A copper complex with 15 nuclei, in a field

An electron spin 1/2 has H = 500 Sᶻ + Σ A S·I (model values, MHz) with 1 × ⁶³Cu (I = 3/2, A = 60), 4 × ¹⁴N (I = 1, A = 40), 8 × ¹⁴N (I = 1, A = 1) and 2 × ³¹P (I = 1/2, A = −4). Bound the lowest energy E at M = Sᶻ + Σ Iᶻ = −11, 0 and 7.

Bounds are rounded outwards (lower ones down, upper ones up), and the pieces' minima and the coefficients in Hψ/ψ are rounded down. Gains and percentages come from the printed bounds.

A star of bonds has no sign problem, so by Perron–Frobenius each group's total spin K is maximal in the lowest state, K = (3/2, 4, 8, 1). Give each a piece A S·K + βSᶻ − μm, with m = Sᶻ + Kᶻ. These sum to H − μM if Σβ = 500 + 3μ, and then E ≥ μM + the sum of their minima. Their lower Breit–Rabi levels are −A/4 − μm − ½√(A²(K+½)² + 2Aβm + β²), or AK/2 ± β/2 − μm in the stretched states m = ±(K+½). With μ = 0, β = (273, 222, 5, 0) gives E ≥ −189.420 − 199.634 − 6.813 − 2.000 = −397.867 at every M.

Barta's bound is E ≥ min Hψ/ψ for any ψ > 0, with the off-diagonal elements made negative. View a group as 2K qubits with n up, and take ψ = Π zⁿ. To the diagonal energy, flip-flops add −Σ|A|z(2K − n)/2 with the electron up, and −Σ|A|n/(2z) with it down.

M = −11. The basis state Sᶻ = −1/2, Kᶻ = (3/2, −3, −8, −1) gives E ≤ −(500 + 60×3/2 − 40×3 − 1×8 + 4×1)/2 = −233. With μ = −22 the minima are:
  A = 60, β = 166.8, at m = 0: −15 − ½√(120² + 166.8²) ≥ −117.741
  A = 40, β = 306.6, at m = −3/2: −10 − 33 − ½√(180² − 36792 + 306.6²) ≥ −192.676
  A = 1, β = −13.8, at m = −17/2 (stretched): 4 + 6.9 − 187 ≥ −176.100
  A = −4, β = −25.6, at m = −3/2 (stretched): −2 + 12.8 − 33 ≥ −22.200
So E ≥ −117.741 − 192.676 − 176.100 − 22.200 + 242 = −266.717. With z = (2.77, 0.978, 0.0125, 1), Hψ/ψ is at least:
  electron up, Σn = 3: −286.88 + 113.1n₁ + 39.56n₂ + 0.506n₃, least at (0, 0, 1, 2): −286.374
  electron down, Σn = 4: −123 − 40.831n₁ − 40.45n₂ − 40.5n₃, least at (3, 0, 1, 0): −285.993
So E ≥ −286.374 by Barta. Diagonalizing 49 states certifies [−256.706, −256.705], with ⟨Kᶻ⟩ ≈ (0.53, −2.10, −8.00, −1.00).

M = 0. The basis state Sᶻ = −1/2, Kᶻ = (3/2, 4, −4, −1) gives E ≤ −(500 + 60×3/2 + 40×4 − 1×4 + 4×1)/2 = −375. With μ = −0.56 the minima are:
  A = 60, β = 262, at m = 1: −15 + 0.56 − ½√(120² + 31440 + 262²) ≥ −183.618
  A = 40, β = 210.32, at m = 7/2: −10 + 1.96 − ½√(180² + 58889.6 + 210.32²) ≥ −192.108
  A = 1, β = 27, at m = −9/2: −0.25 − 2.52 − ½√(8.5² − 243 + 27²) ≥ −14.584
  A = −4, β = −1, at m = −3/2 (stretched): −2 + 0.5 − 0.84 ≥ −2.340
So E ≥ −183.618 − 192.108 − 14.584 − 2.340 = −392.65. With z = (2.4, 2.4, 2.4, 1), Hψ/ψ is at least:
  electron up, Σn = 14: −500.2 + 102n₁ + 68n₂ + 1.7n₃, least at (0, 0, 12, 2): −479.8
  electron down, Σn = 15: −123 − 42.5n₁ − 28.334n₂ − 0.709n₃, least at (3, 8, 4, 0): −480.008
So E ≥ −480.008 by Barta. Diagonalizing 216 states certifies [−383.0763, −383.0762], with ⟨Kᶻ⟩ ≈ (1.49, 3.99, −4.00, −1.00).

M = 7. The basis state Sᶻ = −1/2, Kᶻ = (3/2, 4, 3, −1) gives E ≤ −(500 + 60×3/2 + 40×4 + 1×3 + 4×1)/2 = −378.5. With μ = −0.4 the minima are:
  A = 60, β = 266.8, at m = 1: −15 + 0.4 − ½√(120² + 32016 + 266.8²) ≥ −186.063
  A = 40, β = 213, at m = 7/2: −10 + 1.4 − ½√(180² + 59640 + 213²) ≥ −193.944
  A = 1, β = 20, at m = 7/2: −0.25 + 1.4 − ½√(8.5² + 140 + 20²) ≥ −11.222
  A = −4, β = −1, at m = −3/2 (stretched): −2 + 0.5 − 0.6 ≥ −2.100
So E ≥ −186.063 − 193.944 − 11.222 − 2.100 − 2.8 = −396.129. With z = (2.95, 3.73, 188, 1), Hψ/ψ is at least:
  electron up, Σn = 21: −2247.3 + 118.5n₁ + 94.6n₂ + 94.5n₃, least at (0, 3, 16, 2): −451.5
  electron down, Σn = 22: −123 − 40.17n₁ − 25.362n₂ − 0.503n₃, least at (3, 8, 11, 0): −451.939
So E ≥ −451.939 by Barta. Diagonalizing 144 states certifies [−386.5051, −386.5050], with ⟨Kᶻ⟩ ≈ (1.49, 3.99, 3.00, −1.00).

Each bound's distance from the upper end of E's enclosure, relative to that end's gain below the basis state. The last two bounds optimize a log ψ that is quadratic in the n's:
M | gain | pieces | Barta | quadratic, lower | quadratic, upper
−11 | 23.705 | 42% | 125% | −257.37 (2.8%) | −256.684 (0.089%)
0 | 8.0762 | 119% | 1200% | −385.24 (27%) | −383.0727 (0.043%)
7 | 8.005 | 120% | 817% | −388.32 (23%) | −386.5049 (<0.01%)